Delsarte–Yudin bounds for 65 particles on the sphere S² with the Gaussian core exp(−20r²)

N = 65 classical particles lie on the unit sphere in ℝ³, and r is the chord between two. The energy E sums exp(−20r²) over all 2080 pairs, and E₀ is its minimum.

Bounds are rounded outwards (lower ones down, upper ones up). Gaps come from the printed bounds.

With t = x·y = 1 − r²/2, a pair has f(t) = exp(40t − 40). The zonal polynomials of S² are P₁ = t, P₂ = (3t² − 1)/2, P₃ = (5t³ − 3t)/2, P₄ = (35t⁴ − 30t² + 3)/8, P₅ = (63t⁵ − 70t³ + 15t)/8, P₆ = (231t⁶ − 315t⁴ + 105t² − 5)/16, … By the addition theorem, each structure factor S_k = 1 + (2/65) Σ_pairs P_k(t) is a sum of squares. For h = Σ c_k P_k,
E = 2112.5 c₀ − 32.5 h(1) + Σ_pairs (f − h) + 32.5 Σ_(k≥1) c_k S_k,
so E₀ ≥ 2112.5 c₀ − 32.5 h(1) if h ≤ f and c₁, c₂, … ≥ 0.

Where should h touch f? The uniform moments are ⟨t^j⟩ = 0, 1/3, 0, 1/5, 0, 1/7, 0, 1/9, 0, … If S₁ to S_m vanished, a particle's 64 partners would have Σ t^j = 65⟨t^j⟩ − 1 = −1, 62/3, −1, 12, −1, 58/7, −1, 56/9, −1, … up to j = m. Rule m, the Gauss or Radau quadrature for these sums, puts w partners at each root t of a polynomial. As f's derivatives are nonnegative, its Hermite interpolant there is an h ≤ f. Each has c_k ≥ 0, and proves E₀ ≥ 32.5 Σ w f. The last column is the rule's own 1 + Σ w P_(m+1)(t), which no real configuration can make negative. The table skips some m, and its entries are calculated from the unrounded t and w.
m | polynomial | t (w) | f(t) | lower bound | S_(m+1)
1 | 64t + 1 | −0.016 (64) | 2.3×10⁻¹⁸ | 4×10⁻¹⁵ | −31
2 | (t + 1)(189t − 59) | −1 (15.99), 0.312 (48.01) | 1.8×10⁻³⁵, 1.125×10⁻¹² | 1×10⁻⁹ | −34
3 | 183t² + 6t − 59 | −0.584 (31.96), 0.552 (32.04) | 3.0×10⁻²⁸, 1.627×10⁻⁸ | 1×10⁻⁵ | −23
4 | (t + 1)(295t² − 106t − 59) | −1 (7.1), −0.302 (32.73), 0.662 (24.17) | 1.8×10⁻³⁵, 2.4×10⁻²³, 1.323×10⁻⁶ | 0.001 | −25
5 | 280t³ + 15t² − 162t − 3 | −0.779 (17.72), −0.018 (28.37), 0.744 (17.92) | 1.3×10⁻³¹, 2.0×10⁻¹⁸, 3.533×10⁻⁵ | 0.02 | −19
7 | 343t⁴ + 28t³ − 282t² − 12t + 27 | −0.864 (11.06), −0.354 (20.74), 0.311 (20.78), 0.826 (11.43) | 4.1×10⁻³³, 3.0×10⁻²⁴, 1.087×10⁻¹², 0.0009349 | 0.34 | −15
10 | (t + 1)(1617t⁵ − 483t⁴ − 1470t³ + 322t² + 245t − 23) | −1 (1.75), −0.809 (10.04), −0.411 (15.26), 0.088 (16.43), 0.556 (13.31), 0.876 (7.2) | 1.8×10⁻³⁵, 3.7×10⁻³², 3.1×10⁻²⁵, 1.4×10⁻¹⁶, 1.902×10⁻⁸, 0.006934 | 1.623 | −12
13 | degree 7 | −0.954 (3.77), −0.768 (8.2), −0.463 (11.36), −0.087 (12.75), 0.302 (12.19), 0.644 (9.79), 0.889 (5.94) | 1.1×10⁻³⁴, 2.0×10⁻³¹, 3.9×10⁻²⁶, 1.3×10⁻¹⁹, 7.351×10⁻¹³, 6.536×10⁻⁷, 0.01184 | 2.287 | −0.92
14 | degree 8 | −1 (0.51), −0.933 (4.04), …, 0.306 (12.05), 0.645 (9.73), 0.889 (5.93) | 1.8×10⁻³⁵, 2.6×10⁻³⁴, …, 8.625×10⁻¹³, 6.821×10⁻⁷, 0.01189 | 2.292 | 12
At m = 15, the rule has a root outside (−1, 1). Rule 14 has S₁₆ = 7.3, S₁₇ = −8.4, S₁₈ = 1.6, S₁₉ = −1.0, S₂₀ = 0.73.

Rule 14 violates S₁₇ ≥ 0. Linear programs go further, with h ≤ f proved in interval arithmetic.
degree | k > 14 held at S_k ≈ 0 | nearest shells t (w) with w ≥ 0.01, uncertified | lower bound | next S_k ≤ −0.002 (k ≤ 38) | seconds
17 | 17 | 0.313 (11.72), 0.646 (9.65), 0.889 (5.92) | 2.298 | S₁₈ = −4.0 | 0.2
18 | 17, 18 | 0.319 (11.28), 0.647 (9.58), 0.889 (5.91) | 2.301 | S₁₉ = −6.2 | 0.2
19 | 17, 18, 19 | 0.364 (8.05), 0.652 (9.23), 0.89 (5.87) | 2.317 | S₂₀ = −3.9 | 0.2
20 | 17, 18, 19, 20 | 0.412 (5.06), 0.655 (8.98), 0.89 (5.86) | 2.322 | S₂₁ = −5.7 | 0.2
38 | 17, 18, 19, 20, 21, 22, 23, 24, 25, 28, 33, 34, 35, 36, 37, 38 | 0.588 (5.22), 0.686 (5.19), 0.891 (5.76) | 2.354 | – | 0.5

The best of 1000 numerical descents has, numerically, the point group C2, 33 kinds of site and the Delaunay coordinations 5 (×12), 6 (×53), with t from −0.995 to 0.909. Its verified energy gives 2.354 ≤ E₀ ≤ 2.520. Relative to the upper bound, the gap is 100% at degree 1, 100% at 2, 100% at 3, 100% at 4, 99% at 5, 87% at 7, 36% at 10, 9.2% at 13, 9.0% at 14, 8.8% at 17, 8.7% at 18, 8.1% at 19, 7.9% at 20 and 6.6% at 38.

Of the remaining gap of 0.166, Σ (f − h) supplies 57.5% (all shares are uncertified, and from unrounded values). Here the trial's pairs are assigned to the relaxed optimum's nearest shell in t, for the first 7 of 15:
r | partners, relaxed | partners, trial | share of gap
0.468 | 5.76 | 5.88 | 45.5%
0.793 | 5.19 | 5.35 | 2.4%
0.907 | 5.22 | 4.62 | 0.1%
1.037 | 0.14 | 1.29 | under 0.1%
1.169 | 8.92 | 7.75 | under 0.1%
1.296 | 3.97 | 4.43 | under 0.1%
1.414 | 1.75 | 2.37 | under 0.1%
The S_k supply 42.5%, with 22.4% from those that the next table leaves out. Forbidding P_k at degree 38 adds the last column to the relative gap. A 0 means zero within the solvers' tolerance.
k | c_k | relaxed S_k | trial S_k | share of gap | loss
1 | 0.0143 | 0 | 1.0×10⁻⁶ | under 0.1% | 93%
2 | 0.0221 | 0 | 0.00064 | 0.3% | 93%
10 | 0.0101 | 0 | 0.029 | 5.8% | 39%
12 | 0.00281 | 0 | 0.029 | 1.6% | 12%
13 | 0.00110 | 0 | 0.27 | 5.8% | 3.5%
14 | 0 | 2.5 | 4.0 | 0% | 0
15 | 0 | 9.5 | 6.2 | 0% | 0
16 | 0 | 0.69 | 1.4 | 0% | 0
17 | 0.000495 | 0 | 0.31 | 3.0% | 1.3%
19 | 0.000808 | 0 | 0.23 | 3.6% | 1.1%

No slack term can exceed the gap, so a ground state has every r ≥ 0.24 (by interval bounds on the last f − h; the trial's least is 0.427) and S₁ ≤ 0.166/(32.5c₁) ≤ 0.36, or |Σx| ≤ 4.9.